Lower bounds from smaller clusters, for a trion on a neutral donor with hole mass 5 and electron mass 1

Five point charges move in continuous three-dimensional space, with H = Σ pᵢ²/2mᵢ + Σᵢ<ⱼ qᵢqⱼ/rᵢⱼ and ħ = 1. Particles 1 to 5 have charges +1, +1, −1, −1, −1 and masses ∞, 5, 1, 1, 1. E is the bottom of the spectrum. No exclusion principle is imposed, as if identical particles were bosons or all had different internal states. Labels such as 13 name groups of particles. Bound E by splitting H.

Bounds are rounded outwards (lower ones down, upper ones up), with each ν in the sums over pairs rounded down. Gaps, and percentages of them, come from the printed numbers.

If H is split into pieces, E is at least the sum of their ground energies. An attraction −g/r with kinetic energy νk²/2, where the momentum k is conjugate to the separation, has the ground energy −g²/(2ν). An isolated pair has ν = 1/mᵢ + 1/mⱼ:
attracting pairs | g | ν | energy alone
13, 14, 15 | 1 | 1 | −0.5
23, 24, 25 | 1 | 1.2 | −5/12

Drop the repulsions (12, 34, 35, 45) and divide each particle's kinetic energy equally among its attractions. Rounded down, the pairs get ν₁₃ = ν₁₄ = ν₁₅ = 0.5; ν₂₃ = ν₂₄ = ν₂₅ = 17/30, so E ≥ −½[3 × 1/0.5 + 3 × 1/(17/30)] ≥ −5.6471. Better, particle 2 gives 1/3 to 23, 1/3 to 24 and 1/3 to 25; 3 gives 0.53 to 13 and 0.47 to 23; 4 gives 0.53 to 14 and 0.47 to 24; 5 gives 0.53 to 15 and 0.47 to 25. Then ν₁₃ = ν₁₄ = ν₁₅ = 0.53; ν₂₃ = ν₂₄ = ν₂₅ = 0.5366, and E ≥ −½[3 × 1/0.53 + 3 × 1/0.5366] ≥ −5.6256.

Any combination Σcₙpₙ with cⱼ − cᵢ = 1 (and c₁ = 0) is conjugate to the separation of i and j. A semidefinite program picks
k₁₃ = 0.151p₂ + p₃ + 0.058p₄ + 0.058p₅, ν₁₃ = 0.628
k₁₄ = 0.151p₂ + 0.058p₃ + p₄ + 0.058p₅, ν₁₄ = 0.628
k₁₅ = 0.151p₂ + 0.058p₃ + 0.058p₄ + p₅, ν₁₅ = 0.628
k₂₃ = −0.277p₂ + 0.723p₃ − 0.08p₄ − 0.08p₅, ν₂₃ = 0.681
k₂₄ = −0.277p₂ − 0.08p₃ + 0.723p₄ − 0.08p₅, ν₂₄ = 0.681
k₂₅ = −0.277p₂ − 0.08p₃ − 0.08p₄ + 0.723p₅, ν₂₅ = 0.681
To three decimals, Σνk² is 0.2p₂² + 0.997p₃² + 0.997p₄² + 0.997p₅² − 0.001p₂·p₃ − 0.001p₂·p₄ − 0.001p₂·p₅ + 0.001p₃·p₄ + 0.001p₃·p₅ + 0.001p₄·p₅, and twice the kinetic energy is 0.2p₂² + p₃² + p₄² + p₅². Unrounded, the latter minus the former is positive semidefinite. So E ≥ −½[3 × 1/0.628 + 3 × 1/0.681] ≥ −4.5912.

A triple can also keep part of a repulsion. Each takes a positive part of the kinetic form, which fixes its three ν (rounded here, with their shares of the isolated values; the rest of each is spent in triples that lack that pair). Its energy is at least inf (hφ)/φ for its Hamiltonian h and any φ > 0 (Barta). Here log φ is a polynomial of 255 terms in compactified distances, and Bernstein expansions verify the infimum. With optimized shares:
134 (and likewise 135, 145): potential −0.365/r₁₃ − 0.365/r₁₄ + 0.46/r₃₄, with ν₁₃ = 0.2617 (26%), ν₁₄ = 0.2617 (26%), ν₃₄ = 0.4268 (21%). Its pair 13 alone would have −0.2545, and the triple is above −0.25493.
234 (and likewise 235, 245): potential −0.36/r₂₃ − 0.36/r₂₄ + 0.54/r₃₄, with ν₂₃ = 0.2750 (23%), ν₂₄ = 0.2750 (23%), ν₃₄ < 0.0001. Its pair 23 alone would have −0.2356, and the triple is above −0.23593.
123 (and likewise 124, 125): potential −0.27/r₁₃ − 0.28/r₂₃ + (1/3)/r₁₂, with ν₁₃ = 0.2623 (26%), ν₂₃ = 0.2782 (23%), ν₁₂ = 0.0002 (0.10%). Its pair 23 alone would have −0.1409, and the triple is above −0.14317.
So E ≥ −3 × 0.25493 − 3 × 0.23593 − 3 × 0.14317 ≥ −1.9021.

From above, 300 correlated Gaussians give E ≤ −1.0750, in ball arithmetic. Relative to that energy:
pieces | E ≥ | gap | seconds
pairs, equal shares | −5.6471 | 425% | –
pairs, tuned shares | −5.6256 | 423% | –
pairs, mixed momenta | −4.5912 | 327% | 0.01
triples | −1.9021 | 77% | 44
Thus −1.9021 ≤ E ≤ −1.0750, from the row for triples. Triples close 76% of the gap that pairs leave.

The rest is uncertified. The triples' own trial energies add up to −1.8939, so up to about 0.99% of their gap comes from bounding them, and the rest from the splitting. With the repulsions dropped, the best triples would give about −4.38. In the Gaussian state the repulsion is 0.541 (12) and 1.15 (34, 35, 45), or 48% of the pairs' gap of 3.5162. Each triple's mean in that state exceeds its bound. The last column is the loss, relative to |E|, of the best splitting without that triple and its copies.
triple | mean | excess, over all copies | loss without it
134 (×3) | −0.16601 | 0.26676 | 51%
234 (×3) | −0.10630 | 0.38889 | 50%
123 (×3) | −0.08602 | 0.17145 | 39%

The relaxations' optimal ⟨1/r⟩, beside the Gaussian state's:
pairs | coupling | pairs' optimum | triples' optimum | Gaussians
12 | +1 | dropped | 0.27 | 0.541
13, 14, 15 | −1 | 1.59 | 0.70 | 0.676
23, 24, 25 | −1 | 1.47 | 0.66 | 0.605
34, 35, 45 | +1 | dropped | under 0.003 | 0.384